B₂⁸⁺ at a bond length of 0.2: a two-sided bound from Temple's inequality, with a James–Coolidge function

Electrons 1 and 2 move around two fixed nuclei on the z axis: A, of charge 5, at z = −0.1, and B, of charge 5, at z = 0.1. Electron 1's distances from them are a₁ and b₁, electron 2's are a₂ and b₂, u is the distance between the electrons, and ∇ acts on the coordinates of both. E is the ground-state energy. In atomic units, without the constant Coulomb energy between A and B,
  H = −∇²/2 + V, with V = −5/a₁ − 5/a₂ − 5/b₁ − 5/b₂ + 1/u.
The task is to bound E from both sides, without a basis set. Proved bounds are rounded outwards at each step, starting from unrounded values, and the window comes from the printed bounds.

Use the prolate spheroidal coordinates λ₁ = (a₁ + b₁)/0.2 and μ₁ = (a₁ − b₁)/0.2, let p₁ = λ₁² − μ₁², and likewise for electron 2, so that V = 1/u − 100λ₁/p₁ − 100λ₂/p₂. The ground state is unique and positive, so it is a function of λ₁, μ₁, λ₂, μ₂ and u that is symmetric in 1 and 2, and even when μ₁ and μ₂ both change sign. With Δ = ∇²,
  |∇λ₁|² = 100(λ₁² − 1)/p₁, |∇μ₁|² = 100(1 − μ₁²)/p₁, |∇u|² = 2, Δλ₁ = 200λ₁/p₁, Δμ₁ = −200μ₁/p₁, Δu = 4/u,
  ∇λ₁·∇u = (λ₁(p₁ − λ₂² − μ₂² + 100u²) + 2λ₂μ₁μ₂)/(2up₁),
  ∇μ₁·∇u = −(μ₁(−p₁ − λ₂² − μ₂² + 100u²) + 2λ₁λ₂μ₂)/(2up₁),
and likewise with 1 and 2 exchanged. The other products of gradients are 0.

Let E₁ be the next level among states of this form. On these states (H − E)(H − E₁) ≥ 0, as no level lies between. For a trial state with mean ⟨H⟩ < E₁ and variance σ² = ⟨H²⟩ − ⟨H⟩², that gives
  ⟨H⟩ − σ²/(E₁ − ⟨H⟩) ≤ E ≤ ⟨H⟩ (Temple's inequality).
E₁ may be replaced by a proved lower bound that is still above ⟨H⟩, but not by a variational estimate, which is too high. So first bound E₁ from below.

Leaving out the repulsion can only lower each level, and leaves sums of two orbital energies. The two orbitals have opposite angular momenta about the axis, and a larger angular momentum costs more. The lowest such state of this form is 1σg², and every other is at least as high as 1σg2σg, 1σu² or 1πu².

To bound the orbital energies from below, let T = (k² − ∇²)/2 for one electron, and let −U be its attraction to the nuclei. By the Birman–Schwinger principle, it has as many levels below −k²/2 as kT⁻¹U has eigenvalues above k. For one nucleus of charge Z, that operator's eigenvalues are Z/n, and its eigenfunctions are the Sturmians of shell n, which are hydrogen-like orbitals that all have the exponent k. Keep the shells n ≤ N on each nucleus, and raise its other eigenvalues to Z/(N + 1). The result is the constant 10/(N + 1) plus an operator of finite rank, whose eigenvalues come from the Sturmians' overlaps, such as (1 + kR) exp(−kR) for two 1s Sturmians a distance R apart. Solving for k, separately for each parity in x, y and z, gives these lower bounds:
  orbital | N = 1 | N = 2 | N = 3
  1σg | −37.88 | −36.75 | −36.50
  2σg | −12.51 | −11.01 | −10.74
  1σu | −16.88 | −14.66 | −14.32
  1πu | −12.51 | −11.95 | −11.88
Those for N = 3 were verified in interval arithmetic. They give −47.24 for 1σg2σg, −28.64 for 1σu² and −23.76 for 1πu², which proves E₁ ≥ −47.24.

Now take ψ = P exp(−S), with P a polynomial and S = α(λ₁ + λ₂). Then
  Hψ = (WP + ∇S·∇P − ΔP/2) exp(−S), with W = V + ΔS/2 − |∇S|²/2.
If every term of P has a factor 1 + u/2 or u², the pole 1/u cancels. The variance is the mean square of Hψ/ψ − ⟨H⟩, the deviation of the local energy. The tables of regions show where that is large, but do not steer the search. Each round screens the unused terms in a fixed list of 42, with rough integrals and exponents. It shortlists the three that look best and, at random, up to three that look poorer, optimizes these more accurately, and keeps whichever gives the least σ². From round 4 on, it also keeps the runner-up, not counting near-ties, if that cuts σ² by a further 12% or so. For each state that is kept, P is optimized again after S is rounded. These rounds are only computed, and the last state is then treated rigorously.

Start with S = 0.8(λ₁ + λ₂) and P = 1 + u/2.
Then ⟨H⟩ ≈ −67.96 and σ² ≈ 83. Temple's correction is about 83/21 ≈ 4.0.

Round 1. Of five regions, which may overlap, these have the largest shares of the variance:
  region | probability | share of σ² | mean deviation there
  u < 0.2 | 23% | 41% | within ±0.5
  an electron within 0.05 of a nucleus | 7% | 60% | −17
  μ₁μ₂ > 0.4 | 9% | 23% | −9
With the parameters that minimize σ² for each shortlisted term:
  term | its coefficient | ⟨H⟩ | σ²
  (1 + u/2)(λ₁μ₂² + λ₂μ₁²) | 0.042 | −68.17 | 18.5
  λ₁λ₂(1 + u/2) | no gain (meaning under about 1%)
  μ₁²μ₂²(1 + u/2) | 0.18 | −68.10 | 45.6
  (1 + u/2)(λ₁μ₁² + λ₂μ₂²) | 0.11 | −68.09 | 17.6
  (1 + u/2)(μ₁² + μ₂²) | 0.13 | −68.21 | 3.29
Keep (1 + u/2)(μ₁² + μ₂²). Rounded, S = 0.79(λ₁ + λ₂) and P = (1 + u/2)(1 + 0.13(μ₁² + μ₂²)).
Then ⟨H⟩ ≈ −68.22 and σ² ≈ 3.3. Temple's correction is about 3.3/21 ≈ 0.16.

Round 2. Of five regions, which may overlap, these have the largest shares of the variance:
  region | probability | share of σ² | mean deviation there
  u < 0.2 | 22% | 45% | −1.4
  an electron within 0.05 of a nucleus | 7% | 20% | 1.1
  an electron over 0.3 from both nuclei | 27% | 31% | 1.0
With the parameters that minimize σ² for each shortlisted term:
  term | its coefficient | ⟨H⟩ | σ²
  (1 + u/2)(μ₁³μ₂ + μ₁μ₂³) | 0.0032 | −68.21 | 3.25
  u²(λ₁ + λ₂) | −0.050 | −68.24 | 1.99
  u² | −0.46 | −68.25 | 1.25
  u³ | −0.48 | −68.24 | 2.17
  λ₁λ₂u² | −0.012 | −68.23 | 2.84
  λ₁λ₂(1 + u/2) | no gain
Keep u². Rounded, S = 0.776(λ₁ + λ₂) and P = (1 + u/2)(1 + 0.13(μ₁² + μ₂²)) − 0.5u².
Then ⟨H⟩ ≈ −68.25 and σ² ≈ 1.3. Temple's correction is about 1.3/21 ≈ 0.062.

Round 3. Of five regions, which may overlap, these have the largest shares of the variance:
  region | probability | share of σ² | mean deviation there
  u < 0.2 | 23% | 34% | −0.3
  an electron within 0.05 of a nucleus | 7% | 33% | 0.5
  an electron over 0.3 from both nuclei | 26% | 34% | 0.4
With the parameters that minimize σ² for each shortlisted term:
  term | its coefficient | ⟨H⟩ | σ²
  λ₁λ₂(1 + u/2) | no gain
  (1 + u/2)(λ₁μ₁²μ₂² + λ₂μ₁²μ₂²) | 0.0033 | −68.25 | 1.15
  (1 + u/2)(μ₁⁴μ₂² + μ₁²μ₂⁴) | 0.0074 | −68.25 | 1.08
One more, within 2% of the best, is left out of the table.
Keep (1 + u/2)(μ₁⁴μ₂² + μ₁²μ₂⁴). Rounded, S = 0.775(λ₁ + λ₂) and P = (1 + u/2)(1 + 0.126(μ₁² + μ₂²) + 0.007(μ₁⁴μ₂² + μ₁²μ₂⁴)) − 0.5u².
Then ⟨H⟩ ≈ −68.25 and σ² ≈ 1.1. Temple's correction is about 1.1/21 ≈ 0.052.

Round 4. Of five regions, which may overlap, these have the largest shares of the variance:
  region | probability | share of σ² | mean deviation there
  u < 0.2 | 23% | 31% | −0.3
  an electron within 0.05 of a nucleus | 7% | 25% | 0.3
  an electron over 0.3 from both nuclei | 26% | 38% | 0.5
With the parameters that minimize σ² for each shortlisted term:
  term | its coefficient | ⟨H⟩ | σ²
  λ₁λ₂(1 + u/2) | no gain
  (1 + u/2)(λ₁²μ₂² + λ₂²μ₁²) | −0.00051 | −68.246 | 1.01
  (1 + u/2)(λ₁² + λ₂²) | −0.0020 | −68.249 | 0.963
  μ₁μ₂u³ | no gain
  u²(μ₁² + μ₂²) | −0.055 | −68.246 | 0.990
The table's best two together give σ² ≈ 0.782.
Keep (1 + u/2)(λ₁² + λ₂²) and u²(μ₁² + μ₂²). Rounded, S = 0.77(λ₁ + λ₂) and P = (1 + u/2)(1 + 0.13(μ₁² + μ₂²) + 0.008(μ₁⁴μ₂² + μ₁²μ₂⁴) − 0.002(λ₁² + λ₂²)) − 0.36u² − 0.074u²(μ₁² + μ₂²).
Then ⟨H⟩ ≈ −68.249 and σ² ≈ 0.81. Temple's correction is about 0.81/21 ≈ 0.039.

Round 5. Of five regions, which may overlap, these have the largest shares of the variance:
  region | probability | share of σ² | mean deviation there
  u < 0.2 | 23% | 41% | −0.5
  an electron within 0.05 of a nucleus | 7% | 22% | 0.3
  an electron over 0.3 from both nuclei | 25% | 29% | 0.3
With the parameters that minimize σ² for each shortlisted term:
  term | its coefficient | ⟨H⟩ | σ²
  u²(λ₁² + λ₂²) | 0.0057 | −68.252 | 0.546
  (1 + u/2)(λ₁μ₁²μ₂² + λ₂μ₁²μ₂²) | no gain
  (1 + u/2)(λ₁μ₂⁴ + λ₂μ₁⁴) | no gain
  (1 + u/2)(λ₁²μ₂² + λ₂²μ₁²) | no gain
  u³(λ₁ + λ₂) | 0.029 | −68.251 | 0.574
  u³ | 0.42 | −68.251 | 0.521
Keep u³. Rounded, S = 0.763(λ₁ + λ₂) and P = (1 + u/2)(1 + 0.13(μ₁² + μ₂²) + 0.008(μ₁⁴μ₂² + μ₁²μ₂⁴) − 0.004(λ₁² + λ₂²)) − 0.6u² − 0.1u²(μ₁² + μ₂²) + 0.42u³.
Then ⟨H⟩ ≈ −68.251 and σ² ≈ 0.54. Temple's correction is about 0.54/21 ≈ 0.026.

Round 6. With the parameters that minimize σ² for each shortlisted term:
  term | its coefficient | ⟨H⟩ | σ²
  (1 + u/2)(λ₁μ₁²μ₂² + λ₂μ₁²μ₂²) | no gain
  (1 + u/2)(λ₁μ₁μ₂ + λ₂μ₁μ₂) | −0.0027 | −68.252 | 0.464
  u²(λ₁μ₂² + λ₂μ₁²) | no gain
  (1 + u/2)(λ₁³ + λ₂³) | 0.00065 | −68.253 | 0.398
  μ₁μ₂(1 + u/2) | −0.0088 | −68.252 | 0.468
The table's best two together give σ² ≈ 0.344.
Keep (1 + u/2)(λ₁³ + λ₂³) and (1 + u/2)(λ₁μ₁μ₂ + λ₂μ₁μ₂). Rounded, S = 0.75(λ₁ + λ₂) and P = (1 + u/2)(1 + 0.128(μ₁² + μ₂²) + 0.008(μ₁⁴μ₂² + μ₁²μ₂⁴) − 0.0093(λ₁² + λ₂²) + 0.0007(λ₁³ + λ₂³) − 0.003(λ₁μ₁μ₂ + λ₂μ₁μ₂)) − 0.56u² − 0.12u²(μ₁² + μ₂²) + 0.4u³.
Then ⟨H⟩ ≈ −68.253 and σ² ≈ 0.36. Temple's correction is about 0.36/21 ≈ 0.017.

Round 7. Of five regions, which may overlap, these have the largest shares of the variance:
  region | probability | share of σ² | mean deviation there
  u < 0.2 | 24% | 35% | −0.1
  an electron within 0.05 of a nucleus | 7% | 23% | within ±0.05
  an electron over 0.3 from both nuclei | 25% | 40% | −0.2
With the parameters that minimize σ² for each shortlisted term:
  term | its coefficient | ⟨H⟩ | σ²
  (1 + u/2)(λ₁μ₂² + λ₂μ₁²) | −0.0023 | −68.254 | 0.326
  (1 + u/2)(μ₁⁴ + μ₂⁴) | 0.0021 | −68.254 | 0.328
  u⁴ | −0.32 | −68.254 | 0.309
  μ₁²μ₂²u² | no gain
  u²(μ₁⁴ + μ₂⁴) | no gain
Keep u⁴. Rounded, S = 0.75(λ₁ + λ₂) and P = (1 + u/2)(1 + 0.128(μ₁² + μ₂²) + 0.008(μ₁⁴μ₂² + μ₁²μ₂⁴) − 0.0094(λ₁² + λ₂²) + 0.0008(λ₁³ + λ₂³) − 0.003(λ₁μ₁μ₂ + λ₂μ₁μ₂)) − 0.7u² − 0.12u²(μ₁² + μ₂²) + 0.8u³ − 0.33u⁴.
Then ⟨H⟩ ≈ −68.254 and σ² ≈ 0.31. Temple's correction is about 0.31/21 ≈ 0.015.

Round 8. With the parameters that minimize σ² for each shortlisted term:
  term | its coefficient | ⟨H⟩ | σ²
  μ₁μ₂u² | 0.067 | −68.254 | 0.294
  μ₁³μ₂³(1 + u/2) | no gain
  (1 + u/2)(λ₁μ₂² + λ₂μ₁²) | −0.0026 | −68.254 | 0.288
One more, within 2% of the best, is left out of the table.
Keep (1 + u/2)(λ₁μ₂² + λ₂μ₁²). Rounded, S = 0.75(λ₁ + λ₂) and P = (1 + u/2)(1 + 0.132(μ₁² + μ₂²) + 0.008(μ₁⁴μ₂² + μ₁²μ₂⁴) − 0.0093(λ₁² + λ₂²) + 0.0008(λ₁³ + λ₂³) − 0.002(λ₁μ₁μ₂ + λ₂μ₁μ₂) − 0.0025(λ₁μ₂² + λ₂μ₁²)) − 0.7u² − 0.09u²(μ₁² + μ₂²) + 0.8u³ − 0.33u⁴.
Then ⟨H⟩ ≈ −68.254 and σ² ≈ 0.30. Temple's correction is about 0.30/21 ≈ 0.014.

Round 9. Of five regions, which may overlap, these have the largest shares of the variance:
  region | probability | share of σ² | mean deviation there
  u < 0.2 | 24% | 39% | within ±0.05
  an electron within 0.05 of a nucleus | 7% | 25% | within ±0.05
  an electron over 0.3 from both nuclei | 25% | 35% | −0.1
With the parameters that minimize σ² for each shortlisted term:
  term | its coefficient | ⟨H⟩ | σ²
  (1 + u/2)(λ₁²μ₂² + λ₂²μ₁²) | no gain
  (1 + u/2)(λ₁ + λ₂) | 0.11 | −68.254 | 0.231
  (1 + u/2)(μ₁⁴ + μ₂⁴) | 0.0021 | −68.254 | 0.272
  μ₁μ₂u² | 0.068 | −68.254 | 0.272
  λ₁λ₂μ₁μ₂(1 + u/2) | −0.00092 | −68.254 | 0.283
Keep (1 + u/2)(λ₁ + λ₂). Rounded, S = 0.83(λ₁ + λ₂) and P = (1 + u/2)(1 + 0.154(μ₁² + μ₂²) + 0.009(μ₁⁴μ₂² + μ₁²μ₂⁴) − 0.017(λ₁² + λ₂²) + 0.0014(λ₁³ + λ₂³) − 0.004(λ₁μ₁μ₂ + λ₂μ₁μ₂) + 0.008(λ₁μ₂² + λ₂μ₁²) + 0.12(λ₁ + λ₂)) − u² − 0.09u²(μ₁² + μ₂²) + 1.1u³ − 0.6u⁴.
Then ⟨H⟩ ≈ −68.254 and σ² ≈ 0.24. Temple's correction is about 0.24/21 ≈ 0.011.

Round 10. With the parameters that minimize σ² for each shortlisted term:
  term | its coefficient | ⟨H⟩ | σ²
  u²(λ₁ + λ₂) | no gain
  u²(μ₁³μ₂ + μ₁μ₂³) | no gain
  (1 + u/2)(λ₁²μ₁² + λ₂²μ₂²) | 0.0027 | −68.255 | 0.189
  (1 + u/2)(λ₁λ₂μ₁² + λ₁λ₂μ₂²) | 0.0049 | −68.255 | 0.182
  (1 + u/2)(λ₁μ₁² + λ₂μ₂²) | 0.012 | −68.255 | 0.167
Keep (1 + u/2)(λ₁μ₁² + λ₂μ₂²). Rounded, S = 0.84(λ₁ + λ₂) and P = (1 + u/2)(1 + 0.143(μ₁² + μ₂²) + 0.01(μ₁⁴μ₂² + μ₁²μ₂⁴) − 0.016(λ₁² + λ₂²) + 0.0013(λ₁³ + λ₂³) − 0.005(λ₁μ₁μ₂ + λ₂μ₁μ₂) + 0.0117(λ₁μ₂² + λ₂μ₁²) + 0.131(λ₁ + λ₂) + 0.01(λ₁μ₁² + λ₂μ₂²)) − 1.1u² − 0.13u²(μ₁² + μ₂²) + 1.2u³ − 0.64u⁴.
Then ⟨H⟩ ≈ −68.255 and σ² ≈ 0.17. Temple's correction is about 0.17/21 ≈ 0.0081.
One more round still finds a gain, but only 10 rounds were planned, so stop here.

For the last state kept, Neumann's expansion of 1/u reduces the integrals to one dimension, where they were enclosed in interval arithmetic. One term of (Hψ)² has a factor 1/u², which that expansion can't treat. It is the square of a vector's component along the line between the electrons, and where they are close it was bounded by the whole vector's square, which adds a little to the variance. The result is ⟨H⟩ ≈ −68.254732 and σ² ≤ 0.176. Temple's correction is at most 0.176/21.0 ≤ 0.00839, which proves −68.26313 ≤ E ≤ −68.25473, a window of 0.0084.